Rydberg blockade on an 18-site fragment of the simple cubic lattice, at detuning Δ = 1

Among 18 atoms, the blockaded pairs are 1–3, 1–6, 2–3, 2–7, 3–4, 3–8, 4–11, 5–6, 5–7, 6–8, 7–8, 7–10, 8–9, 8–11, 8–15, 9–12, 10–11, 11–12, 11–13, 11–16, 12–14, 12–17, 13–14, 13–18, 15–16, 16–17, 16–18. No such pair may be doubly excited. In units of half the Rabi frequency, H = −Σ σˣᵢ − Δk on the allowed configurations, where k counts excited atoms and Δ = 1. Bound the lowest energy E₀.

Bounds, including those on Hψ/ψ, ⟨k⟩ and the cliques' levels, are rounded outwards (lower ones down, upper ones up). Widths come from the printed bounds.

Keeping the blockade only inside the cliques {1,6}, {2}, {3,4}, {5,7}, {8,15}, {9,12}, {10,11}, {13,14}, {16,18}, {17} enlarges the space, which can only lower the energy. Each clique is then a superatom whose drive grows as √size, with lowest level −(1 + √(1 + 4×2))/2 = −2 and −(1 + √(1 + 4×1))/2 > −1.619, so E₀ ≥ −8×2 − 2×1.619 = −19.238.

Off-diagonal elements are ≤ 0, so E₀ ≥ min Hψ/ψ for any ψ > 0 (Barta). The N(k) configurations with k excitations leave at most F(k) atoms free to be excited. Take ψ = 1.07ᵏ. Then Hψ/ψ (last column) is lowest for an excited set that leaves the most free:
k | N | such a set | its free atoms | F | −k/1.07 − k − 1.07F ≥
0 | 1 | {} | {1…18} | 18 | −19.26
1 | 18 | {1} | {2,4,5,7…18} | 15 | −17.99
2 | 126 | {1,2} | {4,5,8…18} | 13 | −17.78
3 | 454 | {1,2,5} | {4,8…18} | 12 | −18.65
4 | 934 | {1,2,4,5} | {8,9,10,12…18} | 10 | −18.44
5 | 1148 | {1,2,4,5,10} | {8,9,12…18} | 9 | −19.31
6 | 862 | {1,2,4,5,8,10} | {12,13,14,16,17,18} | 6 | −18.03
7 | 398 | {1,2,4,5,9,10,14} | {15,16,17,18} | 4 | −17.83
8 | 110 | {1,2,4,5,9,10,15,17} | {13,14,18} | 3 | −18.69
9 | 16 | {1,2,4,5,9,10,14,15,17} | {18} | 1 | −18.49
10 | 1 | {1,2,4,5,9,10,14,15,17,18} | {} | 0 | −19.35
So this ψ gives E₀ ≥ −19.35. From above, ψ = 1.5ᵏ weights the rows by N×2.25ᵏ ≈ 1, 40.5, 638, 5171, 23,937, 66,199, 111,841, 116,188, 72,252, 23,646, 3325. The unrounded weights give ⟨k⟩ ≥ 6.502, so E₀ ≤ −(1 + 2/1.5)⟨k⟩ ≤ −15.17.

Now let ψ be any function of k. Barta gives E₀ ≥ −18.38 if every ratio r(k) = ψ(k+1)/ψ(k) has F(k)r(k) ≤ 18.38 − k − k/r(k−1). Rounding each down:
  r(0) = 18.38/18 → 1.021
  r(1) = (18.38 − 1 − 1/1.021)/15 → 1.093
  r(2) = (18.38 − 2 − 2/1.093)/13 → 1.119
  r(3) = (18.38 − 3 − 3/1.119)/12 → 1.058
  r(4) = (18.38 − 4 − 4/1.058)/10 → 1.059
  r(5) = (18.38 − 5 − 5/1.059)/9 → 0.962
  r(6) = (18.38 − 6 − 6/0.962)/6 → 1.023
  r(7) = (18.38 − 7 − 7/1.023)/4 → 1.134
  r(8) = (18.38 − 8 − 8/1.134)/3 → 1.108
  r(9) = (18.38 − 9 − 9/1.108)/1 → 1.257
and finally 18.38 − 10 − 10/1.257 ≈ 0.42 ≥ 0. This is a tridiagonal eigenproblem with squared off-diagonals (k+1)F(k) = 18, 30, 39, 48, 50, 54, 42, 32, 27, 10. Rayleigh's upper bound replaces F(k) by its mean (k+1)N(k+1)/N(k), giving 18, 2²×126/18 ≈ 28.0, 3²×454/126 ≈ 32.4, 4²×934/454 ≈ 32.9, 5²×1148/934 ≈ 30.7, 6²×862/1148 ≈ 27.0, 7²×398/862 ≈ 22.6, 8²×110/398 ≈ 17.7, 9²×16/110 ≈ 11.8, 10²×1/16 ≈ 6.25.

Or each excited atom brings its own factor:
atoms | neighbours | factor | true occupation ≈
1, 5, 14, 18 | 1: {3,6} | 1.21 | 0.68
2, 17 | 2: {3,7} | 1.21 | 0.71
4, 9, 10, 15 | 4: {3,11} | 1.21 | 0.68
6, 13 | 6: {1,5,8} | 0.78 | 0.02
3, 7, 12, 16 | 3: {1,2,4,8} | 0.78 | 0.003
8, 11 | 8: {3,6,7,9,11,15} | 0.78 | 0.02
Of the 4068 configurations, none is worse than the first of these three:
  none excited, all free: −10×1.21 − 8×0.78 ≥ −18.340
  {1,2,4,5,10} excited, {8,9,12…18} free: −5 − 5/1.21 − 4×0.78 − 5×1.21 ≥ −18.303
  {1,2,4,5,9,10,14,15,17,18} excited, none free: −10 − 10/1.21 ≥ −18.265
So E₀ ≥ −18.340, against −19.35 with one factor.

Barta's and Rayleigh's bounds, each optimized separately, with parameters counted after symmetry and widths relative to the 6.3653 that driving provably gains below −10:
  ψ(k), from the two tridiagonal eigenvalues (10 parameters): [−18.3735, −15.2321], 49%
  a factor per excited atom (6 parameters): [−18.2876, −16.3539], 30%
  × a function of k (15 parameters): [−17.5860, −16.3556], 19%
  × a factor per free atom (21 parameters, 0.2 s): [−16.4821, −16.3646], 1.8%
  × second-neighbour pair factors (32 parameters, 0.3 s): [−16.4254, −16.3648], 0.95%
  eigenvector (all 4068 configurations): [−16.3654, −16.3653]

Eigenvectors also give E₀ ≥ −14.7109 at Δ = 0.75 and −18.1635 at 1.25. By concavity in Δ, the ground state's ⟨k⟩ lies between 4(16.3653 − 14.7109) = 6.6176 and 4(18.1635 − 16.3653) = 7.1928.